A one-dimensional cluster A₂B₂ with contact forces

The real line holds two bosons A of mass 9 and two bosons B of mass 1. H = Σpᵢ²/2mᵢ + Σgᵢⱼδ(xᵢ − xⱼ) over six pairs (ħ = 1), where g(AA) = −3, g(AB) = −2 and g(BB) = −2. Is A₂B₂ stable, and where is the bottom E of its spectrum?

Decimal bounds, including those on the margin of stability, are rounded outwards (lower ones down, upper ones up). Percentages come from the printed bounds.

A pair of reduced mass μ has the cusp exp(−κ|x|), with κ = −μg: κ(AA) = 3 × 9/2 = 27/2, κ(AB) = 2 × 9/10 = 9/5 and κ(BB) = 2 × 1/2 = 1. So A₂ is bound at −½ × 27/2 × 3 = −81/4, AB is bound at −½ × 9/5 × 2 = −9/5 and B₂ is bound at −½ × 1 × 2 = −1.

Hall–Post: the internal kinetic energy is the sum of the pairs' relative ones with weights (mᵢ + mⱼ)/20, and each weight divides that pair's energy. That gives E ≥ −(81/4)/(9/10) − 4 × (9/5)/(1/2) − 1/(1/10) = −469/10 = −46.9000.

Barta: E is at least the least Hψ/ψ of any positive ψ. The product ψ of the six cusps cancels every δ, and decays in each gap at the rate a = Σκ of the pairs spanning it. With vᵢ = −∂ᵢ ln ψ/mᵢ, the four orderings up to reflection have
ordering | a | v | Hψ/ψ = −Σ½mv² | probability
AABB | 171/10, 36/5, 23/5 | −19/10, 11/10, 13/5, 23/5 | −3249/200 − 1089/200 − 169/50 − 529/50 = −713/20 | 0.4565
ABAB | 171/10, 181/10, 23/5 | −19/10, −1, 3/2, 23/5 | −3249/200 − 1/2 − 81/8 − 529/50 = −749/20 | 0.1816
ABBA | 171/10, 181/10, 171/10 | −19/10, −1, 1, 19/10 | −3249/200 − 1/2 − 1/2 − 3249/200 = −3349/100 | 0.0244
BAAB | 23/5, 181/10, 23/5 | −23/5, −3/2, 3/2, 23/5 | −529/50 − 81/8 − 81/8 − 529/50 = −4141/100 | 0.3375
The least value, in BAAB, proves E ≥ −4141/100 = −41.4100. The probabilities go as 1/Πa, halved for ABBA and BAAB with no separate mirror image, and averaging with their unrounded values gives E ≤ −37.8681.

The v need not be a gradient. Squaring ∂ᵢ + mᵢvᵢ proves E ≥ −max Σ½mv² whenever the separation speeds of two neighbours, before and after their exchange, add up to at least −2g: 6 for AA, 4 for AB and 4 for BB. The optimum rounds to this, with v reversed and negated in mirror images.
ordering | v | Σ½mv²
AABB | −1.93, 1.07, 2.88, 4.88 | 37.9685
ABAB | −1.95, −0.66, 1.53, 4.5 | 37.9881
ABBA | −2.03, −1, 1, 2.03 | 38.0881
BAAB | −4.21, −1.5, 1.5, 4.21 | 37.9741
In AABB, for instance, AA has 2 × 3 = 6, AB has 1.81 + 2.19 = 4 with ABAB and BB has 2 × 2 = 4. Hence E ≥ −38.0881.

For an upper bound, let the rate in a gap depend freely on the two groups that it separates: a = 17.3 for A–AB₂, 4.5 for B–A₂B, 7.4 for A₂–B₂ and 18 for AB–AB.
ordering | probability | v | Σ½mv² | contacts Σga
AABB | 0.4435 | −173/90, 1.1, 2.9, 4.5 | 36.40 | −51.9 − 14.8 − 9 = −75.7
ABAB | 0.1823 | −173/90, −0.7, 1.5, 4.5 | 37.12 | −34.6 − 36 − 9 = −79.6
ABBA | 0.0237 | −173/90, −0.7, 0.7, 173/90 | 33.74 | −34.6 − 36 − 34.6 = −105.2
BAAB | 0.3505 | −4.5, −1.5, 1.5, 4.5 | 40.50 | −9 − 54 − 9 = −72
The unrounded entries give E ≤ −37.9072, and sums of 3, 8 and 24 such functions, with identical particles told apart and then symmetrized, give −37.9205, −37.9359 and −37.9381 (0.83 s).

Against E ≤ −37.9381, relative gaps are 24% for Hall–Post, 9.2% for Barta and 0.10% for the unrounded v, whose bound is −37.9768 (10 ms). Uncertified, the optimum's multipliers (and the trial state) give probability 0.423 (0.434) to AABB, 0.375 (0.362) to BAAB and 0.180 (0.181) to ABAB, the trial state's three likeliest orderings, while ⟨δ⟩ is 13.99 (14.00) for AA, 3.62 (3.62) for AB and 2.49 (2.45) for BB.

The same bound on the fragments gives thresholds of at least −26.9777 for B + A₂B, −85/4 for A₂ + B₂, at least −6.1753 for A + AB₂ and −18/5 for AB + AB. So A₂B₂ is stable, by at least 10.9604, or about 29% of |E|.